Sharing out the kinetic energy in He₂H₆⁹⁺ as a piece of the simple cubic lattice

Nuclei 1–8, of charges 1, 1, 1, 2, 2, 1, 1, 1, are fixed at (0,1,0), (1,0,0), (1,1,0), (1,1,1), (2,1,0), (2,1,1), (2,2,1) and (3,1,1), in units of 0.5. An electron in ℝ³, at distances r₁, …, r₈ from them, has H = −½Δ − 1/r₁ − 1/r₂ − 1/r₃ − 2/r₄ − 2/r₅ − 1/r₆ − 1/r₇ − 1/r₈ in atomic units. How well do fragments of fewer than 8 nuclei bound its ground energy E from below?

Bounds are rounded outwards (lower ones down, upper ones up). Gaps, and the percentages of them closed, come from the printed bounds.

The point group Ci makes the sites within {1,8}, {2,7}, {3,6} and {4,5} equivalent. The distances are
site | to 1 | to 2 | to 3 | to 4 | to 5 | to 6 | to 7 | to 8
1 | 0 | 0.707 | 0.5 | 0.707 | 1 | 1.12 | 1.22 | 1.58
2 | 0.707 | 0 | 0.5 | 0.707 | 0.707 | 0.866 | 1.22 | 1.22
3 | 0.5 | 0.5 | 0 | 0.5 | 0.5 | 0.707 | 0.866 | 1.12
4 | 0.707 | 0.707 | 0.5 | 0 | 0.707 | 0.5 | 0.707 | 1

If H is an average of Hamiltonians with charges on fewer sites, E is at least the average of their ground energies, since H's ground state is a trial state for each of these fragments. If each fragment's weight is shared among its images under Ci, it's enough to match the total charges 2 on {1,8}, 2 on {2,7}, 2 on {3,6} and 4 on {4,5}. Single atoms do best with charge 10 each and the weights 1/5, 1/5, 1/5 and 2/5, which gives E ≥ −50. For more sites, a search with linear programs picks weights, and charges in steps of 0.5. Beyond pairs it skips some sets of sites, favouring the most spread out. Pairs are certified in spheroidal coordinates, larger fragments by Birman–Schwinger.

With nearest-neighbour pairs:
−½Δ − 8/r₁ − 2/r₃ (sites 0.5 apart) ≥ −36.04, weight 1/4
−½Δ − 8/r₂ − 2/r₃ (sites 0.5 apart) ≥ −36.04, weight 1/4
−½Δ − 2/r₃ − 8/r₄ (sites 0.5 apart) ≥ −36.04, weight 1/2
The charges add up: (1/4)(8) = 2 on {1,8}; (1/4)(8) = 2 on {2,7}; (1/4)(2) + (1/4)(2) + (1/2)(2) = 2 on {3,6}; (1/2)(8) = 4 on {4,5}. So E ≥ −(1/4)(36.04) − (1/4)(36.04) − (1/2)(36.04) ≥ −36.04.

With all pairs:
−½Δ − 5/r₁ − 5/r₆ (sites 1.12 apart) ≥ −17.38, weight 2/5
−½Δ − 5/r₂ − 5/r₇ (sites 1.22 apart) ≥ −16.86, weight 1/5
−½Δ − 5/r₄ − 5/r₅ (sites 0.707 apart) ≥ −21.07, weight 2/5
The charges add up: (2/5)(5) = 2 on {1,8}; (1/5)(10) = 2 on {2,7}; (2/5)(5) = 2 on {3,6}; (2/5)(10) = 4 on {4,5}. So E ≥ −(2/5)(17.38) − (1/5)(16.86) − (2/5)(21.07) ≥ −18.76.

With triples:
−½Δ − 3/r₁ − 3/r₄ − 3.5/r₅ (sites 0.707, 1, 0.707 apart) ≥ −15.01, weight 10/21
−½Δ − 3.5/r₁ − 3.5/r₄ − 4/r₅ ≥ −18.34, weight 8/273
−½Δ − 4/r₁ − 3.5/r₅ − 3.5/r₇ (sites 1, 1.22, 0.707 apart) ≥ −16.28, weight 32/273
−½Δ − 3/r₂ − 3/r₃ − 4/r₆ (sites 0.5, 0.866, 0.707 apart) ≥ −17.57, weight 2/7
−½Δ − 4/r₂ − 3/r₄ − 4/r₇ (sites 0.707, 1.22, 0.707 apart) ≥ −17.25, weight 25/273
The charges add up: (10/21)(3) + (8/273)(3.5) + (32/273)(4) = 2 on {1,8}; (32/273)(3.5) + (2/7)(3) + (25/273)(8) = 2 on {2,7}; (2/7)(7) = 2 on {3,6}; (10/21)(6.5) + (8/273)(7.5) + (32/273)(3.5) + (25/273)(3) = 4 on {4,5}. So E ≥ −(10/21)(15.01) − (8/273)(18.34) − (32/273)(16.28) − (2/7)(17.57) − (25/273)(17.25) ≥ −16.20.

With quadruples:
−½Δ − 2.5/r₁ − 3/r₄ − 3/r₅ − 2.5/r₈ (sites 0.707, 1, 1.58, 0.707, 1, 0.707 apart) ≥ −16.00, weight 2/5
−½Δ − 1/r₂ − 3/r₃ − 3/r₆ − 1/r₇ (sites 0.5, 0.866, 1.22, 0.707, 0.866, 0.5 apart) ≥ −12.82, weight 1/3
−½Δ − 2.5/r₂ − 3/r₄ − 3/r₅ − 2.5/r₇ (sites 0.707, 0.707, 1.22, 0.707, 0.707, 0.707 apart) ≥ −17.43, weight 4/15
The charges add up: (2/5)(5) = 2 on {1,8}; (1/3)(2) + (4/15)(5) = 2 on {2,7}; (1/3)(6) = 2 on {3,6}; (2/5)(6) + (4/15)(6) = 4 on {4,5}. So E ≥ −(2/5)(16.00) − (1/3)(12.82) − (4/15)(17.43) ≥ −15.33.

All 8 nuclei together, with 9 Sturmian shells each, give −14.710 ≤ E ≤ −14.691 in 1.7 s. Gaps are measured from −14.691.
fragments | site sets tried | lower | gap/(−E) | previous gap closed | added time
atoms | 4 | −50 | 240% | – | –
nearest-neighbour pairs | 3 | −36.04 | 145% | 40% | 0.6 s
all pairs | 14 | −18.76 | 28% | 81% | 0.8 s
triples | 16 | −16.20 | 10% | 63% | 18 s
quadruples | 13 | −15.33 | 4.3% | 58% | 24 s

By weight, the chosen pairs are 0.975 apart, against 0.796 over all 28 pairs. Searching again without one pair and its equivalents takes −18.76 to −19.89 for {4,5}, −19.12 for {2,7} and −19.05 for {1,6}. The pair bound lets each fragment choose its own state, with these uncertified moments:
state | ⟨−½Δ⟩ | ⟨1/r⟩ at 1,8 | ⟨1/r⟩ at 2,7 | ⟨1/r⟩ at 3,6 | ⟨1/r⟩ at 4,5
{1,6}, charges 5, 5 | 11.3 | 2.87 | – | 2.87 | –
{2,7}, charges 5, 5 | 11.5 | – | 2.84 | – | –
{4,5}, charges 5, 5 | 11.2 | – | – | – | 3.23
all 8 | 4.5 | 1.28 | 1.56 | 2.20 | 2.28
On average they pay 11.3 of kinetic energy for 30.1 of attraction, where the real state pays 4.5 for 19.2.